Moment hierarchy for the mixed-spin (3/2, 1/2) Heisenberg model on the pendant-spin octahedral lattice, J = (1, −0.8)

Spins 3/2 (A sites) and 1/2 (B sites) sit on the infinite octahedral lattice with one extra site hanging from every site. Its 3D cell has six sites (A1 to A3, B1 to B3), and A2(−1,0,0) is A2 shifted by (−1,0,0) cells. Each cell's 15 bonds form two symmetry classes:
class 1, J₁ = 1: A1–A2, A1–A2(−1,0,0), A1–A2(0,0,1), A1–A2(−1,0,1), A1–A3, A1–A3(−1,0,0), A1–A3(0,1,0), A1–A3(−1,1,0), A2–A3, A2–A3(0,1,0), A2–A3(0,0,−1), A2–A3(0,1,−1) (making a connected net)
class 2, J₂ = −0.8: A1–B1, A2–B2, A3–B3 (to the pendant sites, making dimers)
H = Σ J Sᵢ·Sⱼ counts each bond once, with ħ = 1. Bound the ground-state energy per site, e.

Bounds and proved ranges are rounded outwards (lower ends down, upper ends up). Gaps and percentages come from the printed numbers.

Let c₁, c₂ be the means of ⟨S·S⟩ over each class. Then e = 2c₁ − 0.4 c₂. Adding angular momenta shows −c₂ ≥ −3/4 on a bond and 8c₁ ≥ −27/2 on a square pyramid (A1, A2, A2(0,0,1), A3, A3(0,1,0)). Multiplying by 0.4 and 0.25 and summing gives e ≥ −3.6750.

Any state bounds e from above. These repeat a unit along the given cell vectors, perhaps with commuting or disjoint gates on top, so that interval arithmetic can evaluate them on the infinite lattice.
optimized unit | repeated by | e ≤
six unentangled spins | (1,0,0) (0,1,0) (0,0,1) | −2.55 + 10⁻⁶
six spins with 15 commuting gates exp(−iθSᶻSᶻ), one a bond, in local axes | (1,0,0) (0,1,0) (0,0,1) | −2.7321
two 10-site and four 1-site clusters | (1,1,−2) (1,0,1) (0,1,1) | −2.6515
two 10-site and four 1-site clusters joined by six 2-site gates | (1,1,−2) (1,0,1) (0,1,1) | −2.6810

The matrix ⟨P†Q⟩ over any list of operators is positive semidefinite in every state. A ground state averaged over symmetries keeps its energy, so entries can be equated under translations and 48 point operations, and many vanish or coincide by spin symmetries and time reversal. Optimizing over the remaining entries, or moments, is a semidefinite program, whose dual certificate is verified in interval arithmetic. Lists are centred on A1 and B1, with 1 included, and reach is the sum of an operator's sites' distances from the centre, in bonds. For example, with A1, A2, B1 as sites 0 to 2, the matrix's real part, summed over components, includes
P \ Q | S₀ | S₁ | S₂ | iS₀×S₁ | iS₀×S₂
S₀ | 15/4 | c₁ | c₂ | −c₁ | −c₂
S₁ | c₁ | 15/4 | ⟨S₁·S₂⟩ | c₁ | 0
S₂ | c₂ | ⟨S₁·S₂⟩ | 3/4 | 0 | c₂
iS₀×S₁ | −c₁ | c₁ | 0 | 225/16 − c₁ − ⟨(S₀·S₁)²⟩ | (15/4)⟨S₁·S₂⟩ − Re⟨(S₀·S₁)(S₀·S₂)⟩
iS₀×S₂ | −c₂ | 0 | c₂ | (15/4)⟨S₁·S₂⟩ − Re⟨(S₀·S₁)(S₀·S₂)⟩ | 15/8 − (1/2)c₂

rung | operators added (how many at each centre) | moments | e ≥ | relative gap to −2.7321 | uncertified c₁, c₂ | seconds
1 | Sᵢ to reach 1 (10+2) | 7 | −4.4209 | 62% | −1.88, 1.68 | <0.1
2 | Sᵢ to reach 2 (48+10) | 39 | −4.4209 | 62% | −1.88, 1.68 | <0.1
3 | Sᵢ·Sⱼ on bonds to reach 4 (105+17) | 171 | −4.0501 | 48% | −1.88, 0.75 | 0.1
4 | Sᵢ×Sⱼ on bonds to reach 2 (17+1) | 184 | −3.0758 | 13% | −1.39, 0.75 | 0.2
5 | rank-2 SᵢSⱼ on bonds to reach 3 (65+9) | 320 | −3.0757 | 13% | −1.39, 0.75 | 0.4
6 | products of spins two steps apart to reach 2 (198+24) | 1086 | −2.9714 | 8.8% | −1.34, 0.73 | 2
7 | three-spin products to reach 2 (144+0) | 1206 | −2.9466 | 7.9% | −1.33, 0.74 | 3
8 | Sᵢ·Sⱼ on bonds to reach 6 (359+105); Sᵢ×Sⱼ on bonds to reach 5 (255+65); rank-2 SᵢSⱼ on bonds to reach 6 (359+105) | 4126 | −2.8889 | 5.7% | −1.30, 0.73 | 63
Rank 2 is the symmetric traceless part of the tensor product, and pairs two steps apart get all three products. Three-spin products live on connected triples, as Sᵢ(Sⱼ·Sₖ) and Sᵢ·(Sⱼ×Sₖ). The levels of a triangle require 3c₁ ≥ −5.25, but rungs 1, 2 and 3 have −5.64, −5.64 and −5.64. Rung 4 has −4.17.

Starting from rung 7's −2.9466, each group of operators is either dropped or extended by one shell, and the extensions' gains were used to choose rung 8:
operators | e ≥ if dropped | next reach (how many) | moments | e ≥ if extended
Sᵢ | −2.9900 | 3 (146+48) | 1734 | −2.9105
Sᵢ·Sⱼ on bonds | −2.9631 | 5 (255+65) | 1769 | −2.9451
Sᵢ×Sⱼ on bonds | −2.9742 | 3 (65+9) | 1206 | −2.9093
rank-2 SᵢSⱼ on bonds | −2.9466 | 4 (105+17) | 1492 | −2.9466
products of spins two steps apart | −2.9964 | 3 (486+24) | 2503 | −2.9295
three-spin products | −2.9714 | 3 (368+32) | 2643 | −2.9027
Dropping products of spins two steps apart costs most, 0.0498 or 23% of that rung's gap. Of the extensions that were run, that of three-spin products gains most, 0.0439 or 20% of that rung's gap. Adding Sᵢ·Sⱼ on bonds gained 0.3708 at first, but only 0.0165 of that is lost by dropping them now.

Rung 8 raises the −3.6750 worked out above to −2.8889, with a separate certificate that isn't printed. So −2.8889 ≤ e ≤ −2.7321, which is 0.1821 to 0.3389 below the unentangled state's −2.55. Minimizing and maximizing a mean under rung 7 and e ≤ −2.7321 bounds it too.
symmetry-averaged mean | rung 8, uncertified | best trial state | proved range
c₁ | −1.299 | −1.221 | −1.335 to −1.216
c₂ | 0.726 | 0.724 | ≥ 0.157
S·S on A1–A1(1,0,0) (2 steps) | 2.180 | not run | ≥ 1.590
S·S on A1–A1(0,1,0) (2 steps) | 0.671 | not run | −0.389 to 2.248
S·S on A1–B1(1,0,0) (3 steps) | 0.735 | not run | ≥ −0.198
S·S on A1–B1(0,1,0) (3 steps) | 0.224 | not run | ≥ −0.680

At other values of J₂, rung 7 and a state with commuting gates, its repeating unit and angles chosen afresh for each row, give these bounds, beside the rung's uncertified means:
J₂ | e ≥ | e ≤ | relative gap | c₁ | c₂ | S·S on A1–A1(1,0,0)
−1.4 | −3.1686 | −2.9495 | 7.4% | −1.32 | 0.74 | 2.22
−1.2 | −3.0944 | −2.8770 | 7.6% | −1.32 | 0.74 | 2.22
−1 | −3.0203 | −2.8045 | 7.7% | −1.33 | 0.74 | 2.22
−0.6 | −2.8732 | −2.6598 | 8.0% | −1.33 | 0.73 | 2.21
−0.4 | −2.8007 | −2.5875 | 8.2% | −1.33 | 0.72 | 2.21
0 | −2.6693 | −2.4433 | 9.2% | −1.33 | 0.00 | 2.21